The head of the 3 ← 0 band of ¹³C⁸⁰Se

For the ¹Σ⁺ state of ¹³C⁸⁰Se, let ρ = r/(1.694 Å) > 0 be the scaled bond length and z = 1 − 1/ρ. At rotational quantum number J, in cm⁻¹,

H_J = 0.5253(−d²/dρ² + J(J + 1)/ρ²) + V, V = 470100z² − 458000z³ − 674000z⁴ − 109000z⁵ + 17000000z⁶.

The constant B = 0.5253 belongs to the reduced mass 11.184 u. V was fitted to CCSD(T)/def2-TZVPP energies from 1.48 to 1.98 Å (rms error 4 cm⁻¹ about its unrounded minimum) and made to keep a single well outside that range; the rounded numbers define H_J.

Its eigenvalues are E(v, J), v = 0, 1, …. The R branch has lines R(J) = E(3, J + 1) − E(0, J). Find a J at which they stop rising and turn back, and prove it. All claims are about this model, not about experiment.

Bounds, including derived ones, are rounded outwards (lower ones down, upper ones up). Widths come from the rounded bounds, not all of which are printed.

An uncertified grid solution has rotational constants B₀ = 0.523650 and B₃ = 0.513665. With m = J + 1 the lines are then near 2921.44 + 1.037315m − 0.009985m², highest at J ≈ 50.9. The centrifugal term −4Dm³, with D = 0.5253²/470100 = 5.87×10⁻⁷, moves this to 50.0, and the grid's own lines peak at J = 50. A proof needs opposite signs for

R(50) − R(49) = E(3, 51) − E(3, 50) − E(0, 50) + E(0, 49),
R(51) − R(50) = E(3, 52) − E(3, 51) − E(0, 51) + E(0, 50).

Upper bounds alone decide neither. Sharp lower bounds up to v = 3 need a rough one on v = 4. Sturm's theorem gives V ≥ 382000(z − 0.002)² − 8 on z < 1. This Kratzer potential has the exact levels 382000·0.998²·(1 − g/n²) − 8, with g = 382000/0.5253 = 727203.503 and n = v + ½ + √(g + (J + ½)²). Hence E(4, 49) ≥ 5233.6 (n = 858.697725), E(4, 50) ≥ 5284.7 (n = 858.756257), E(4, 51) ≥ 5336.9 (n = 858.815956) and E(4, 52) ≥ 5390 (n = 858.876821).

At J = 51, the 4 functions ρ^(929.7 + k) exp(−920ρ), k = 0, 1, 2, 3, have Ritz values θ = 1880.1303, 2855.2943, 3820.5753, 4776.3852, rounded up. The residuals (H − θᵢ)φᵢ of the Ritz vectors have the Gram matrix

G ≈ [22.5025, −135.450, 17.5672, 13.1543; −135.450, 835.488, −299.803, 64.9863; 17.5672, −299.803, 2039.25, −698.506; 13.1543, 64.9863, −698.506, 3936.67].

The distances to 5336.9 are d = 3456.77, 2481.61, 1516.32, 560.515. Lehmann's lower bounds are the eigenvalues of the matrix form of Temple's formula,

θᵢδᵢⱼ − Gᵢⱼ/√(dᵢdⱼ) ≈ [1880.1237, 0.0462, −0.0077, −0.0095; 0.0462, 2854.9576, 0.1546, −0.0551; −0.0077, 0.1546, 3819.2304, 0.7577; −0.0095, −0.0551, 0.7577, 4769.3618],

namely E(0, 51) ≥ 1880.1237, E(1, 51) ≥ 2854.9575, E(2, 51) ≥ 3819.2298 and E(3, 51) ≥ 4769.3624.

The table's first two rows take their upper bounds from ρ^929.7 to ρ^932.7, times exp(−920ρ), and each later row adds one power at either end. Widths of enclosures are relative to 2B = 1.0506, the spacing of lines near the band's origin. Bounds that are not printed are kept to 7 decimals. Lehmann's times leave out optimizing the Kratzer potential and the exponents.

lower bounds | width of E(0, 51) | width of E(3, 51) | R(50) − R(49) | R(51) − R(50) | time
Kratzer | 5920% | 29900% | [−377, 377] | [−377, 377] | 300 ms
Lehmann, 4 functions | 0.63% | 668% | [−8, 8] | [−8, 8] | 20 ms
Lehmann, 6 functions | 0.0022% | 634% | [−7, 7] | [−7, 7] | 30 ms
Lehmann, 8 functions | 9.5×10⁻⁶% | 0.84% | [−0.002, 0.017] | [−0.023, −0.005] | 30 ms
Lehmann, 10 functions | 9.5×10⁻⁶% | 0.043% | [0.00664, 0.00753] | [−0.01431, −0.01336] | 40 ms
Lehmann, 12 functions | 9.5×10⁻⁶% | 0.00016% | [0.0070938, 0.0070974] | [−0.0138219, −0.0138183] | 50 ms

Both signs are first decided with 10 functions. The last row gives

J | E(0, J) | E(3, J + 1) | R(J)
49 | [1774.9537508, 1774.9537509] | [4722.9605807, 4722.9605824] | [2948.0068298, 2948.0068316]
50 | [1827.0244557, 1827.0244558] | [4775.0383812, 4775.0383829] | [2948.0139254, 2948.0139272]
51 | [1880.1244421, 1880.1244422] | [4828.1245475, 4828.1245492] | [2948.0001053, 2948.0001071]

So the R branch of ¹³C⁸⁰Se turns back at J = 50, about 26.6 cm⁻¹ above the band's origin. The rigid estimate 50.9 is 1 line too late, and the corrected one, 50.0, names the right line.

Gaps and ratios use the printed bounds unless stated. Intermediate decimals and uncertified values are each rounded from full precision, but the formula for the lines and both estimates of J use the printed constants.